Forces and potentials from energy bounds for ¹A₁, ³A₁ and ³B₂ in BeH₃⁵⁺ (square, R = 1.25 bohr)

Two electrons move in the continuum around fixed nuclei: Be, H(1), H(2) and H(3) go round a square of side R, where R = 1.25. In atomic units Ĥ = h₁ + h₂ + 1/r₁₂, with h = −∇²/2 − 4/r_Be − 1/r_H(1) − 1/r_H(2) − 1/r_H(3). Energies omit the nuclear repulsion, 2·1/1.25 + 2·4/1.25 + 1/1.768 + 4/1.768 ≈ 10.828. The point group is C2v, with Be at (0, 0, 0.51), H(1) at (0, 0.88, −0.38), H(2) at (0, 0, −1.26) and H(3) at (0, −0.88, −0.38). In each of the sectors ¹A₁ (totally symmetric), ³A₁ and ³B₂ (transforming like y), the levels are E₀ ≤ E₁ ≤ …, with each multiplet counted once. What does an enclosure of E₀ prove about the exact state?

Bounds are rounded outwards (lower ones and ρ down, upper ones up), and the factor 2λ + 2c − s is rounded up. Relative widths come from the printed numbers.

Certified lower bounds on the levels of h include −10.182 (1a₁), −4.954 (2a₁), −4.364 (1b₂), −3.496 (3a₁), −3.073 (4a₁), −2.791 (2b₂) and −2.143 (3b₂). Their sums bound the levels of Ĥ, as the repulsion is positive. Bazley's projection, 1/r₁₂ ≥ (Q r₁₂ Q)⁻¹ with Q spanned by the pairs of 21 orbitals, restores part of it:

sector | some low configurations without repulsion | Bazley's E₀ ≥ | Bazley's E₁ ≥
¹A₁ | (1a₁)² −20.364, 1a₁ 2a₁ −15.136, 1a₁ 3a₁ −13.678 | −18.251 | −14.208
³A₁ | 1a₁ 2a₁ −15.136, 1a₁ 3a₁ −13.678, 1a₁ 4a₁ −13.255 | −14.315 | −12.875
³B₂ | 1a₁ 1b₂ −14.546, 1a₁ 2b₂ −12.973, 1a₁ 3b₂ −12.325 | −13.676 | −12.289

A normalized ψ of K correlated Gaussians has λ = ⟨Ĥ⟩ and r = (Ĥ − λ)ψ. Even with half its kinetic energy, h is certified to stay above −19.8. So with T the electrons' kinetic energy and any s > 0, Ĥ + c ≥ (T + s)/2 for c = 39.6 + s/2. Given ρ ≤ E₁ and μ ≥ ⟨r|(Ĥ + c)⁻¹|r⟩, the weighted Temple inequality bounds λ − E₀ by ε = μ(ρ + c)/(ρ − λ). Where Bazley's bound on E₀ is closer, ε is the distance to that. The part χ of ψ orthogonal to the exact state lies above ρ and has ⟨χ|Ĥ − E₀|χ⟩ ≤ ε, so ‖χ‖² ≤ b = ε/(ρ − λ) and ⟨χ|T|χ⟩ ≤ τ = 2ε + (2λ + 2c − s)b. By hydrogen's inequality ⟨χ|1/r|χ⟩ ≤ ‖χ‖‖∇χ‖, its 1/r₁₂ is at most √(bτ), and its Σ1/r over both electrons twice that. For an operator A ≥ 0, √⟨A⟩ obeys the triangle inequality, so the exact mean lies between the two values (√⟨ψ|A|ψ⟩ ± √⟨χ|A|χ⟩)², once the larger is divided by 1 − b. Each step is rounded outwards, with μ covering the rounding of λ, and each ± has one more unit in its last digit for the rounding of the root before it.

¹A₁ has ρ = −14.208, s = 10 and c = 44.6. Some smaller bases give:

K | λ | μ | ε | b | τ | √(T in ψ) ± √τ | exact T
16 | −18.0270 | 0.00480 | 0.0382 | 0.0101 | 0.513 | 3.681 ± 0.718 | [8, 20]
32 | −18.02892 | 0.000593 | 0.00472 | 0.00124 | 0.0630 | 3.680 ± 0.252 | [11.7, 15.5]
64 | −18.029143 | 5.01×10⁻⁵ | 0.000399 | 0.000105 | 0.00533 | 3.6801 ± 0.0732 | [13.0, 14.1]

At K = 128 (28 s), λ = −18.0291611 and μ = 4.60×10⁻⁶. Rounding up, ε = 0.0000366, b = 0.0000366/3.8211611 = 9.58×10⁻⁶, τ = 2·0.0000366 + 43.15·9.58×10⁻⁶ = 0.000487 and √(bτ) = 6.84×10⁻⁵.

A | mean in ψ | its root ± √(bound in χ) | exact mean | relative width
T | 13.54336 | 3.6801 ± 0.0222 | [13.38, 13.71] | 2.4%
1/r₁₂ | 2.173508 | 1.47428 ± 0.00829 | [2.149, 2.199] | 2.3%
Σ1/r_Be | 7.33050 | 2.7075 ± 0.0118 | [7.26, 7.40] | 1.9%
Σ1/r_H(1) | 1.63417 | 1.2783 ± 0.0118 | [1.604, 1.665] | 3.7%
Σ1/r_H(2) | 1.15568 | 1.0750 ± 0.0118 | [1.130, 1.182] | 4.5%

³A₁ has ρ = −12.875, s = 10 and c = 44.6. Some smaller bases give:

K | λ | μ | ε | b | τ | √(T in ψ) ± √τ | exact T
32 | −14.2997 | 0.00340 | 0.0153 | 0.0108 | 0.578 | 3.166 ± 0.762 | [5.7, 15.6]
64 | −14.30118 | 0.000399 | 0.00888 | 0.00623 | 0.333 | 3.167 ± 0.579 | [6.6, 14.2]
128 | −14.30134 | 4.58×10⁻⁵ | 0.00102 | 0.000716 | 0.0383 | 3.167 ± 0.197 | [8.8, 11.4]

At K = 256 (100 s), λ = −14.301357 and μ = 7.41×10⁻⁶. Rounding up, ε = 0.000165, b = 0.000165/1.426357 = 0.000116, τ = 2·0.000165 + 50.60·0.000116 = 0.00620 and √(bτ) = 0.000849.

A | mean in ψ | its root ± √(bound in χ) | exact mean | relative width
T | 10.02711 | 3.1666 ± 0.0789 | [9.5, 10.6] | 11%
1/r₁₂ | 0.79593 | 0.8921 ± 0.0293 | [0.74, 0.85] | 14%
Σ1/r_Be | 4.91863 | 2.2178 ± 0.0414 | [4.73, 5.11] | 7.7%
Σ1/r_H(1) | 1.87411 | 1.3690 ± 0.0414 | [1.76, 1.99] | 12%
Σ1/r_H(2) | 1.70164 | 1.3045 ± 0.0414 | [1.59, 1.82] | 14%

³B₂ has ρ = −12.289, s = 10 and c = 44.6. Some smaller bases give:

K | λ | μ | ε | b | τ | √(T in ψ) ± √τ | exact T
32 | −13.6558 | 0.00184 | 0.0202 | 0.0148 | 0.809 | 3.154 ± 0.901 | [5, 17]
64 | −13.65660 | 0.000232 | 0.00549 | 0.00402 | 0.220 | 3.154 ± 0.471 | [7.1, 13.2]
128 | −13.656693 | 3.34×10⁻⁵ | 0.000790 | 0.000578 | 0.0316 | 3.154 ± 0.179 | [8.8, 11.2]

At K = 256 (100 s), λ = −13.656704 and μ = 6.50×10⁻⁶. Rounding up, ε = 0.000154, b = 0.000154/1.367704 = 0.000113, τ = 2·0.000154 + 51.89·0.000113 = 0.00618 and √(bτ) = 0.000836.

A | mean in ψ | its root ± √(bound in χ) | exact mean | relative width
T | 9.94915 | 3.1542 ± 0.0788 | [9.45, 10.46] | 10%
1/r₁₂ | 0.84247 | 0.9179 ± 0.0291 | [0.78, 0.90] | 14%
Σ1/r_Be | 4.86384 | 2.2054 ± 0.0410 | [4.68, 5.05] | 7.6%
Σ1/r_H(1) | 1.88155 | 1.3717 ± 0.0410 | [1.77, 2.00] | 12%
Σ1/r_H(2) | 1.22986 | 1.1090 ± 0.0410 | [1.14, 1.33] | 15%

The total energy E is E₀ ∈ [λ − ε, λ] plus the centres' own [10.8284, 10.8285]. The virial theorem gives the force on a uniform stretch, −R dE/dR = E + ⟨T⟩:

state | E | E + ⟨T⟩ | dE/dR | the frame tends to
¹A₁ | [−7.2008, −7.2006] | [6.1792, 6.5094] | [−5.21, −4.94] | expand
³A₁ | [−3.4732, −3.4728] | [6.0268, 7.1272] | [−5.71, −4.82] | expand
³B₂ | [−2.8285, −2.8282] | [6.6215, 7.6318] | [−6.11, −5.29] | expand

The exact means are ordered (with overlapping ones in braces) as follows.
T: {³B₂, ³A₁} < ¹A₁
1/r₁₂: {³A₁, ³B₂} < ¹A₁
Σ1/r_Be: {³B₂, ³A₁} < ¹A₁
Σ1/r_H(1): ¹A₁ < {³A₁, ³B₂}
Σ1/r_H(2): {¹A₁, ³B₂} < ³A₁